A bulk donor with Weyl spin–orbit coupling

In effective atomic units, H = ½p² + 1.5σ·p − 1/r, with Pauli matrices σ. Enclose E, the lowest level with total angular momentum J = 1/2, in the 3D continuum.

Bounds are rounded outwards (lower ones down, upper ones up), and each ε up to which W ≥ 0 is proved is rounded down. Gaps and percentages come from the printed numbers.

Without the attraction, H₀ has the lowest band ½p² − √((1.5p_x)² + (1.5p_y)² + (1.5p_z)²). Its minimum is at |p| = 1.5, where the energy is E₀ = −1.5²/2 = −1.125.

Absorbing the coupling into a matrix gauge field costs at most (2.25 + 2.25 + 2.25)/2, so the diamagnetic inequality gives E ≥ −0.5 − 3.375 = −3.875. Giving 0.195p² to the attraction puts its lowest level in this sector, n = 1, at −0.5/0.39. Then the band of H₀ − 0.195p² starts at −1.5²/1.22 = −225/122. Together, E ≥ −3.127. From above, the trial function e^(−λr) with nℓ = 1s has ⟨H⟩ = 0.5λ² − λ, and λ = 1 gives E ≤ −0.5.

To prove E ≥ ε, show that H − ε has no negative eigenvalue. For a share t of the kinetic energy, write H − ε = [t(p² + λ²)/2 − 1/r] + W. The bracket is diagonal in the Sturmians, which are Coulomb functions with the common exponent λ and ⟨1/r⟩ = 1, here times i^ℓ. Its entries are tλn − 1, with n = radial nodes + ℓ + 1, so only the first few are negative. If W ≥ 0, then W ≥ WP(PWP)⁻¹PW for any projector P (Aronszajn), and with P on a few Sturmians that leaves a finite matrix. For one function φ, with w = ⟨s, Wφ⟩ on each Sturmian s, the determinant changes sign, so that one negative eigenvalue is lifted, if ⟨φ, Wφ⟩ + Σw²/(tλn − 1) < 0. Sturmians left out of a table have w = 0.

Take t = 0.34, λ = 2.2 and ε = −2.53. Then the band of H₀ − 0.17p² starts at −1.5²/1.32 = −75/44. That is at least ε + tλ²/2 = −1.7072, so W ≥ 0. For the single Sturmian φ with nℓ = 1s,
  Wφ = [1.452/r + 0.11 + 1.5σ·p]φ.
The table has each operator's element between s and φ at λ = 1. By scaling, w is their sum with the weights 0.11/2.2 = 0.05 and 1.5, plus 1.452 for s = φ.
s (nℓ) | overlap | σ·p | w | tλn − 1 | w²/(tλn − 1)
1s | 1 | 0 | 1.502 | −0.252 | −8.952
2s | −√2/2 | 0 | −0.03536 | 0.496 | 0.0025
2p | 0 | −√6/2 | −1.837 | 0.496 | 6.804
The last column and ⟨φ, Wφ⟩ = 1.502 add up to −0.64 < 0. That lifts the bracket's only negative entry, so E ≥ −2.53.

A mixture φ = Σ c·s does better, at t = 0.35, λ = 1.8 and ε = −2.33. Then the band of H₀ − 0.175p² starts at −1.5²/1.3 = −45/26. That covers ε + tλ²/2 = −1.763. With ⟨X⟩ for ⟨s, Xφ⟩ at λ = 1.8,
  w = ⟨s, Wφ⟩ = 1.17·n·c + 0.71⟨1⟩ + 1.5⟨σ·p⟩.
s (nℓ) | c | ⟨1⟩ | ⟨σ·p⟩ | w | tλn − 1 | w²/(tλn − 1)
1s | 15 | 7.548 | −9.798 | 8.212 | −0.37 | −182.3
2s | 2 | −2.98992 | −1.73205 | −0.04092 | 0.26 | 0.0064
2p | 8 | 8.3333 | −19.078 | −3.980 | 0.26 | 60.92
3s | −1 | −3.027 | 5.657 | 2.826 | 0.89 | 8.973
3p | 1 | −2.778 | −3.464 | −3.658 | 0.89 | 15.03
4s | 0 | 0.9623 | 1.225 | 2.521 | 1.52 | 4.181
4p | 0 | −0.8784 | 2.236 | 2.730 | 1.52 | 4.903
Here Σ cw = 84.77 and the last column sums to −88.29. Their total is negative, so E ≥ −2.33.

Now P takes all Sturmians with n ≤ N. The upper bound is Rayleigh–Ritz's in the same shells, with its own λ, and both are checked in interval arithmetic.
N | functions | λ | t | lower | upper | gap/binding | seconds, given λ
1 | 1 | 2.2 | 0.34 | −2.53 | −0.5 | 1.8 | 0.008
2 | 3 | 2.2 | 0.303 | −2.354 | −2.14 | 0.18 | 0.009
3 | 5 | 2.1 | 0.306 | −2.300 | −2.241 | 0.051 | 0.009
5 | 9 | 2.1 | 0.303 | −2.28295 | −2.2803 | 0.0023 | 0.009
7 | 13 | 2.1 | 0.302 | −2.282184 | −2.282074 | 9.5e-5 | 0.009
10 | 19 | 2.1 | 0.302 | −2.28214983 | −2.28214910 | 6.3e-7 | 0.01
The binding energy obeys 1.15714910 ≤ E₀ − E ≤ 1.15714983, and relative gaps use its lower end. The earlier lower bounds fall short of the best upper one by 138% (diamagnetic inequality), 73% (shared kinetic energy), 21% (one-function projection) and 4.1% (mixture).

Perturbation theory from −1/2 adds −3.375 (ℓ = 1) at second order. Its total, −3.88, is below the best lower bound by 138% of the binding energy.

At N = 7 and λ = 2.1, a small t leaves more Sturmians with tλn < 1, and a large t makes W ≥ 0 fail sooner:
t | 1/(tλ) | W ≥ 0 is proved up to ε = | lower
0.03 | 15.9 | −1.226 | none found
0.08 | 5.95 | −1.400 | −2.2842
0.2 | 2.38 | −1.848 | −2.28233
0.302 | 1.58 | −2.278 | −2.282184
0.6 | 0.794 | −4.136 | −4.14

The best Ritz function's moments (uncertified), with the first trial's in brackets, are ⟨1/r⟩ ≈ 1.60 (1.00), ⟨r⟩ ≈ 0.870 (1.50) and ⟨σ·p⟩ ≈ −1.97 (0). The weights of ℓ = 0 and 1 are 0.5791 and 0.4209.

Other levels, bounded the same way:
sector | level | lower | upper | level − E ≥ | ≤
J = 3/2 | 1 | −1.7061 | −1.7060 | 0.5760 | 0.5762
J = 5/2 | 1 | −1.5222 | −1.5221 | 0.7599 | 0.7601

The sector's lowest level of H + gσ·p is concave in g, and its slope is the mean ⟨σ·p⟩. So the chords between lower bounds at ±g and E ≤ −2.28214910 enclose that mean.
g | lower at g | lower at −g | mean ≥ | ≤
0.4 | −3.14793014 | −1.56828642 | −2.17 | −1.78
0.04 | −2.36189478 | −2.20392279 | −1.994 | −1.955
0.005 | −2.29203497 | −2.27228846 | −1.9772 | −1.9721